Sums of squares for the gap of a 6-state chain with a matrix-product ground state

On an infinite chain with the states |0⟩, |1⟩, |2⟩, |3⟩, |4⟩, |5⟩, Ω has amplitudes ⋯A(s₁)A(s₂)⋯, where
A(0) = [[0,0,0], [1,0,0], [0,0,0]]
A(1) = [[2,0,0], [0,1,0], [0,0,2]]
A(2) = [[0,1,0], [0,0,1], [0,0,0]]
A(3) = [[0,1,0], [0,0,−2], [0,0,0]]
A(4) = [[0,0,0], [1,0,0], [0,−2,0]]
A(5) = [[1,0,0], [0,3,0], [0,0,1]]
In H = Σhᵢ, each h projects 2 adjacent sites on the kernel of their density matrix in Ω. Bound the bulk gap Δ.

All bounds are rounded outwards (lower ones down, upper ones up). The percentage width comes from the printed bounds, as does the factor after “at least”, which is rounded down.

The entries of A(s₁)A(s₂) give the 2-site states that occur in Ω:
(1,1): 4|11⟩ + 2|15⟩ + |20⟩ + |24⟩ + |30⟩ + |34⟩ + 2|51⟩ + |55⟩
(1,2): 2|12⟩ + 2|13⟩ + |21⟩ + 3|25⟩ + |31⟩ + 3|35⟩ + |52⟩ + |53⟩
(1,3): |22⟩ − 2|23⟩ + |32⟩ − 2|33⟩
(2,1): 2|01⟩ + |05⟩ + |10⟩ + |14⟩ + 2|41⟩ + |45⟩ + 3|50⟩ + 3|54⟩
(2,2): |02⟩ + |03⟩ + |11⟩ + 3|15⟩ − 2|24⟩ + 4|34⟩ + |42⟩ + |43⟩ + 3|51⟩ + 9|55⟩
(2,3): |12⟩ − 2|13⟩ + 2|21⟩ + |25⟩ − 4|31⟩ − 2|35⟩ + 3|52⟩ − 6|53⟩
(3,1): −2|40⟩ − 2|44⟩
(3,2): −4|14⟩ − 2|41⟩ − 6|45⟩ − 2|54⟩
(3,3): 4|11⟩ + 2|15⟩ − 2|42⟩ + 4|43⟩ + 2|51⟩ + |55⟩
They span 9 of 36 dimensions. Products of length 2 span all 3×3 matrices and 3 sites have exactly 9 zero-energy states. So on any longer stretch those differ only by their end indices, and Ω is the infinite chain's only one. The range of h, split into the parts P that it does not mix, is the orthogonal complement, spanned by these vectors:
P₁: |00⟩
P₂: |04⟩
P₃: |05⟩ − |10⟩; |01⟩ − |05⟩ − |10⟩; |01⟩ + |05⟩ − |50⟩; |05⟩ + |41⟩ − |54⟩; |01⟩ − |14⟩ − |41⟩ + |45⟩; |05⟩ + |14⟩ − |41⟩ + |50⟩ − |54⟩
P₄: |02⟩ − |03⟩; |15⟩ − |51⟩; |20⟩ − |30⟩; |02⟩ + |03⟩ − |20⟩ + |24⟩; |15⟩ − |20⟩ − |34⟩ + |42⟩; |02⟩ − |15⟩ + |20⟩ + |30⟩ + |42⟩ + |43⟩; |03⟩ − |11⟩ + |15⟩ + |24⟩ + |30⟩ − |42⟩; |03⟩ + |15⟩ − |24⟩ − |34⟩ − |42⟩ − |43⟩; |02⟩ − |11⟩ + |15⟩ + |20⟩ − |24⟩ + 2|34⟩ + |42⟩ + |43⟩ + |51⟩ − 2|55⟩
P₅: |13⟩ − |21⟩ − |31⟩; |13⟩ − |25⟩ + |52⟩; |12⟩ − |13⟩ − |25⟩ + |35⟩; |12⟩ − |21⟩ + |31⟩ − |35⟩ + |52⟩; |13⟩ + |21⟩ − |31⟩ − |35⟩ + |53⟩; |12⟩ + |13⟩ + |31⟩ − |35⟩ − |52⟩ − |53⟩
P₆: |22⟩ − |32⟩; |23⟩ − |33⟩; |22⟩ + |23⟩ + |32⟩
P₇: |40⟩ − |44⟩

The transfer map E(X) = ΣA(s)XA(s)ᵀ is [[5,2,0], [2,10,5], [0,4,5]] on X₁₁,X₂₂,X₃₃, [[5,−1], [−2,5]] on X₁₂,X₂₃ (likewise transposed) and 5 on X₁₃ (likewise transposed). From (x − 2)(x − 5)³(x − 13)(x² − 10x + 23)² = 0 its top eigenvalue is λ = 13, with left eigenvector L = diag(2, 8, 5) and right R = diag(1, 4, 2). The next in modulus is 6.414, so the correlation length is 1.42.

One site has density matrix [[2,0,0,0,2,0], [0,20,0,0,0,30], [0,0,6,−6,0,0], [0,0,−6,18,0,0], [2,0,0,0,22,0], [0,30,0,0,0,75]]/143. A single mode Σₓe^(ikx)(Oₓ − ⟨O⟩)Ω is orthogonal to Ω, so Δ is at most its energy f/S, where f and S are the Fourier sums over all x of ⟨O₀†HOₓ⟩ and of the connected Cₓ = ⟨O₀†Oₓ⟩. Cₓ and S come from unrounded values. The 9 best distinct bounds from the |s⟩⟨t| (all of these have ⟨O⟩ = 0), with k the best multiple of π/2 or π/3 for each O:
O | C₀, C₁, C₂ | f | k | S | Δ ≤
|1⟩⟨3| | 18/143, 36/1859, 20/2197 | 0.1566 − 0.03261 cos k | 0 | 886/4433 | 0.621
|1⟩⟨4| | 2/13, 4/169, 0.0106 | 0.1930 − 0.03813 cos k | 0 | 0.2414 | 0.642
|3⟩⟨5| | 75/143, 54/1859, 0.0232 | 0.5393 − 0.2140 cos k | 0 | 277/403 | 0.474
|4⟩⟨1| | 20/143, 4/169, 0.0106 | 0.1626 − 0.02189 cos k | 0 | 0.2274 | 0.619
|4⟩⟨3| | 18/143, 32/1859, 0.00662 | 0.1457 − 0.02500 cos k | 0 | 2/11 | 0.664
|4⟩⟨5| | 75/143, 6/169, 0.0198 | 0.4809 − 0.1884 cos k | 0 | 0.6772 | 0.432
|5⟩⟨0| | 2/143, 6/1859, 30/24167 | 0.0150 − 0.00110 cos k | 0 | 10/403 | 0.561
|5⟩⟨3| | 18/143, 54/1859, 0.0232 | 0.120 − 0.0168 cos k | 0 | 0.289 | 0.358
|5⟩⟨4| | 2/13, 6/169, 0.0198 | 0.166 − 0.0176 cos k | 0 | 0.307 | 0.484
Optimizing a plane wave of one tensor B that replaces the A's on 1, 2 sites (45, 270 parameters, 0.2 s) gives Δ ≤ 0.108, 0.107 at k = 0.

Lower bounds. Let εₘ be the least nonzero level of m consecutive terms with open ends. Terms more than 1 apart commute, so their products are ≥ 0, and ‖h‖ ≤ 1. Squaring the block and adding its translates, as Knabe did, then gives Δ ≥ (mεₘ − 1)/(m − 1), which no length below makes positive. More flexibly, a semidefinite program makes Σᵢⱼhᵢhⱼ/(m − |i − j|) − γΣhᵢ/m + Y⊗1 − 1⊗Y ≥ 0 on the block, where Y acts on the excited states of m − 1 terms, within each class of strings that they connect. Over all translates Y cancels and only distant products are missing, so H² ≥ γH and Δ ≥ γ.
m | largest matrix | εₘ ≥ | unknowns in Y | γ | seconds
2 | 56 | 0.2928 | 96 | fails (≈ −0.00096) | 0.1
3 | 304 | 0.2167 | 4196 | 0.0842 | 28

What mattered at m = 3. Each version of that inequality is limited by a worst block state (uncertified), whose products at distance 0, 1, … add up to about the best γ, in units of its energy. With Y = 0 it has 25, 50, 25% of its energy on successive terms, whereas Y forces equal shares.
version | % of its energy in the leading parts of h | products by distance | γ
Y = 0 | P₃: 37, P₇: 31, P₂: 18, P₁: 14 | 1.000, −1.177, 0.007 | none
no products beyond distance 1 | P₃: 44, P₄: 28, P₅: 14, P₇: 7, the rest: 7 | 1.0000, −0.9684 | 0.0316
full | P₃: 48, P₄: 33, P₅: 9, P₇: 7, the rest: 3 | 1.0000, −0.9330, 0.0172 | 0.0842
The best trial state puts 1, 1, 46, 37, 7, ≈0, 8% of its energy in P₁, P₂, P₃, P₄, P₅, P₆, P₇.

So 0.0842 ≤ Δ ≤ 0.107, a width of 21% of the upper bound. The level ε₃ exceeds Δ by a factor of at least 2.0. A ring of 5 sites has gap 0.0959 (uncertified).